Classical spins with Dzyaloshinskii–Moriya, Kitaev and off-diagonal terms on the square lattice, with J₁, D₁, K₂ and Γ₂

The infinite square lattice consists of the integer points (x, y), with metric R² = x² + y². Each site has a classical unit vector S in three dimensions, and each pair of class 1 has the energy J₁ S·S′ + D₁ n·(S×S′) and each pair of class 2 has the energy K₂ S_γS′_γ − Γ₂ n_αn_β(S_αS′_β + S_βS′_α). For the separation (x, y) from S to S′, n is the shortest integer vector along (x, y, 0), γ is the axis on which n vanishes, and α, β are the axes on which n is not zero.

class | R² | example | pairs per site
1 | 1 | (0,0) to (1,0) | 2
2 | 2 | (0,0) to (1,1) | 2

Bound the ground-state energy per site, E₀, for (J₁, D₁, K₂, Γ₂) = (4, −4, 3, −2), (−4, 5, −1, −2), (1, 2, 1, −1) and (−5, −2, 1, −2).

Decimal bounds are rounded outwards (lower ones down, upper ones up). Gaps come from the printed bounds.

The Luttinger–Tisza method relaxes |S| = 1 on every site to ⟨|S|²⟩ = 1 on average. The energy is then a quadratic form in Fourier modes, so E₀ ≥ min λ(k), where λ is the lowest eigenvalue of Λ = ½ Σ M e^(ik·r), summed over the separations r, with M the matrix of a bond S·MS′. Here k·r = ux + vy. The nonzero upper entries are
Λ(x,x) = Λ(y,y) = J₁(cos u + cos v)
Λ(x,y) = 2Γ₂ sin u sin v
Λ(x,z) = −D₁ i sin v
Λ(y,z) = D₁ i sin u
Λ(z,z) = J₁(cos u + cos v) + 2K₂ cos u cos v

Symmetric points of the zone, with some exact eigenvalues, are:
k₁ = (0°, 0°): 2J₁ (×2), 2J₁ + 2K₂
k₂ = (180°, 0°): −2K₂, 0 (×2)
k₃ = (180°, 180°): −2J₁ (×2), 2K₂ − 2J₁

For (4, −4, 3, −2), the largest singular value of M is √32 in class 1 and 3 in class 2, so term by term E₀ ≥ −2·√32 − 2·3 ≥ −17.32.
In floating point, λ = 8, −6, −8 at the symmetric points. The least found is −8.2762, at k = (180°, 122.3°). A grid of N steps along each reciprocal period misses at most B(2π/N)²/8, where B sums bounds on Λ's second derivatives in those phases. With B = 28, the grids N = 8, 64, 8192 (refined only where needed, in interval arithmetic) have the least λ = −8.2426, −8.2757, −8.27618, and so prove E₀ ≥ −10.5, −8.310, −8.2762. The eigenvector there is elliptical, with axis ratio 0.63.
Coplanar spins, optimized in the 6-site cell with periods (2,0), (0,3) (directions not listed), have energies per site, coupling by coupling, of (−5.8445, −3.2419, 0.9004, 0) and E ≤ −8.1860. So −8.2762 ≤ E₀ ≤ −8.1860. Relative to the size of the upper bound, the gaps were 112% (terms) and 1.1% (Luttinger–Tisza).

For (−4, 5, −1, −2), the largest singular value of M is √41 in class 1 and 2 in class 2, so term by term E₀ ≥ −2·√41 − 2·2 ≥ −16.81.
Here λ = −10, 0, 6 at the symmetric points. The least found is −11.1443, at k = (43.2°, 0°). With B = 26, the grids N = 8, 64, 8192 have the least λ = −11.1411, −11.1411, −11.1443, and so prove E₀ ≥ −13.2, −11.173, −11.1444. The eigenvector there is elliptical, with axis ratio 0.81.
Coplanar spins, optimized in the 33-site cell with periods (1,0), (0,33) (directions not listed), have energies (−6.87922, −3.43166, −0.79690, 0) and E ≤ −11.1077. So −11.1444 ≤ E₀ ≤ −11.1077. The gaps were 51% (terms) and 0.33% (Luttinger–Tisza).

For (1, 2, 1, −1), the largest singular value of M is √5 in class 1 and 1 in class 2, so term by term E₀ ≥ −2·√5 − 2·1 ≥ −6.48.
Here λ = 2, −2, −2 at the symmetric points. The least found is −3, at k = (180°, 90°). With B = 10, the grids N = 8, 64, 8192 each have the least λ = −3, and so prove E₀ ≥ −3.78, −3.013, −3.0001.
Coplanar spins with periods (2,0), (1,2), pointing along [0,0,1] at (0,0); [0,0,−1] at (1,0); [−1,0,0] at (0,1); [1,0,0] at (1,1), have energies (−1, −2, 0, 0) and E = −3. So −3.0001 ≤ E₀ ≤ −3. The gaps were 116% (terms) and 0.0033% (Luttinger–Tisza, all from the grid and rounding).

For (−5, −2, 1, −2), the largest singular value of M is √29 in class 1 and 2 in class 2, so term by term E₀ ≥ −2·√29 − 2·2 ≥ −14.78.
Here λ = −10, −2, 10 at the symmetric points. The least found is −10, at k₁. With B = 22, the grids N = 8, 64, 8192 each have the least λ = −10, and so prove E₀ ≥ −11.7, −10.027, −10.0001.
Parallel spins along (1,0,0) have energies (−10, 0, 0, 0) and E = −10. So −10.0001 ≤ E₀ ≤ −10. The gaps were 48% (terms) and 0.0010% (Luttinger–Tisza, all from the grid and rounding).